Testing ten moments of five fermion modes

The c are fermion operators, and n = c†c. Does any state have these means?
  (a) ⟨n₁⟩ = 0.3, ⟨n₂⟩ = 0.5, ⟨n₅⟩ = 0.3, ⟨n₁n₂⟩ = 0, ⟨n₁n₅⟩ = 0.05, ⟨n₂n₃⟩ = 0.45, ⟨n₂n₅⟩ = 0.05, ⟨n₃n₅⟩ = 0.2, ⟨c†₁c†₄c₅c₂⟩ = −0.1, ⟨c†₂c†₃c₅c₄⟩ = 0
  (b) ⟨n₁⟩ = 0.15, ⟨n₂⟩ = 0.6, ⟨n₅⟩ = 0.6, ⟨n₁n₂⟩ = 0.05, ⟨n₁n₅⟩ = 0.05, ⟨n₂n₃⟩ = 0.05, ⟨n₂n₅⟩ = 0.45, ⟨n₃n₅⟩ = 0.05, ⟨c†₁c†₄c₅c₂⟩ = 0, ⟨c†₂c†₃c₅c₄⟩ = 0.05
  (c) ⟨n₁⟩ = 0.42, ⟨n₂⟩ = 0.9, ⟨n₅⟩ = 0.18, ⟨n₁n₂⟩ = 0.16, ⟨n₁n₅⟩ = 0.04, ⟨n₂n₃⟩ = 0.06, ⟨n₂n₅⟩ = 0.04, ⟨n₃n₅⟩ = 0.1, ⟨c†₁c†₄c₅c₂⟩ = 0.18, ⟨c†₂c†₃c₅c₄⟩ = 0.1
  (d) ⟨n₁⟩ = 0.48, ⟨n₂⟩ = 0.8, ⟨n₅⟩ = 0.44, ⟨n₁n₂⟩ = 0.44, ⟨n₁n₅⟩ = 0.08, ⟨n₂n₃⟩ = 0.36, ⟨n₂n₅⟩ = 0.24, ⟨n₃n₅⟩ = 0.36, ⟨c†₁c†₄c₅c₂⟩ = 0, ⟨c†₂c†₃c₅c₄⟩ = −0.2

(a) For A = x₁·c†₁c₅c₂ + x₂·n₂c₄ + x₃·c†₅c₃c₂ + x₄·n₅c₄ with real x, every state has ⟨A†A + AA†⟩ = xᵀMx ≥ 0 (the T2 condition). Here Mᵢⱼ is the real part of ⟨Oᵢ†Oⱼ + OⱼOᵢ†⟩, for the operators O in A. The given means are real, so the adjoint of each operator has the same mean:
  M₁₁ = ⟨n₁⟩ − ⟨n₁n₂⟩ − ⟨n₁n₅⟩ + ⟨n₂n₅⟩; M₁₂ = ⟨c†₁c†₄c₅c₂⟩; M₁₃ = 0; M₁₄ = ⟨c†₁c†₄c₅c₂⟩
  M₂₂ = ⟨n₂⟩; M₂₃ = −⟨c†₂c†₃c₅c₄⟩; M₂₄ = ⟨n₂n₅⟩
  M₃₃ = ⟨n₅⟩ + ⟨n₂n₃⟩ − ⟨n₂n₅⟩ − ⟨n₃n₅⟩; M₃₄ = ⟨c†₂c†₃c₅c₄⟩
  M₄₄ = ⟨n₅⟩
With the given numbers, M = [[0.3, −0.1, 0, −0.1], [−0.1, 0.5, 0, 0.05], [0, 0, 0.5, 0], [−0.1, 0.05, 0, 0.3]]. No principal 2 × 2 minor is negative. Completing squares,
  20xᵀMx = 10x₃² + (2/3)(3x₁ − x₂ − x₄)² + (1/48)(x₂ + 16x₄)² + (149/16)x₂².

No square has a negative coefficient, which proves nothing by itself. But the means are those of |10100⟩ − 2|10010⟩ + |10001⟩ + 3|01100⟩ + |01001⟩ + 2|00101⟩ (created in the order of the modes), of squared norm 20.

(b) With the given numbers, M = [[0.5, 0, 0, 0], [0, 0.6, −0.05, 0.45], [0, −0.05, 0.15, 0.05], [0, 0.45, 0.05, 0.6]]. Completing squares,
  20xᵀMx = 10x₁² + (1/3)(−x₂ + 3x₃ + x₄)² + (7/15)(5x₂ + 4x₄)² + (21/5)x₄².

The means pass, and are those of −|11000⟩ − |10100⟩ + |10001⟩ + |01100⟩ + |01010⟩ + 3|01001⟩ + 2|00110⟩ + |00101⟩ + |00011⟩, of squared norm 20.

(c) With the given numbers, M = [[0.26, 0.18, 0, 0.18], [0.18, 0.9, −0.1, 0.04], [0, −0.1, 0.1, 0.1], [0.18, 0.04, 0.1, 0.18]]. Completing squares,
  50xᵀMx = 5(−x₂ + x₃ + x₄)² + (1/4)(9x₁ + 7x₂ + 4x₄)² + (3/148)(−9x₁ + 37x₂)² − (329/37)x₁².

The squared forms are independent, so a negative coefficient makes xᵀMx negative for some x, and no state has these means. For example, A = −n₅c₄ + c†₁c₅c₂ + c†₅c₃c₂ demands ⟨n₁⟩ + 2⟨n₅⟩ − ⟨n₁n₂⟩ − ⟨n₁n₅⟩ + ⟨n₂n₃⟩ − ⟨n₃n₅⟩ − 2⟨c†₁c†₄c₅c₂⟩ − 2⟨c†₂c†₃c₅c₄⟩ ≥ 0, but 0.42 + 2·0.18 − 0.16 − 0.04 + 0.06 − 0.1 − 2·0.18 − 2·0.1 = −0.02.

(d) With the given numbers, M = [[0.2, 0, 0, 0], [0, 0.8, 0.2, 0.24], [0, 0.2, 0.2, −0.2], [0, 0.24, −0.2, 0.44]]. Completing squares,
  25xᵀMx = 5x₁² + 5(x₂ + x₃ − x₄)² + (1/6)(11x₂ + 6x₄)² − (31/6)x₂².

No state has these means: A = n₂c₄ − n₅c₄ − 2c†₅c₃c₂ demands ⟨n₂⟩ + 5⟨n₅⟩ + 4⟨n₂n₃⟩ − 6⟨n₂n₅⟩ − 4⟨n₃n₅⟩ + 8⟨c†₂c†₃c₅c₄⟩ ≥ 0, but 0.8 + 5·0.44 + 4·0.36 − 6·0.24 − 4·0.36 + 8·(−0.2) = −0.04.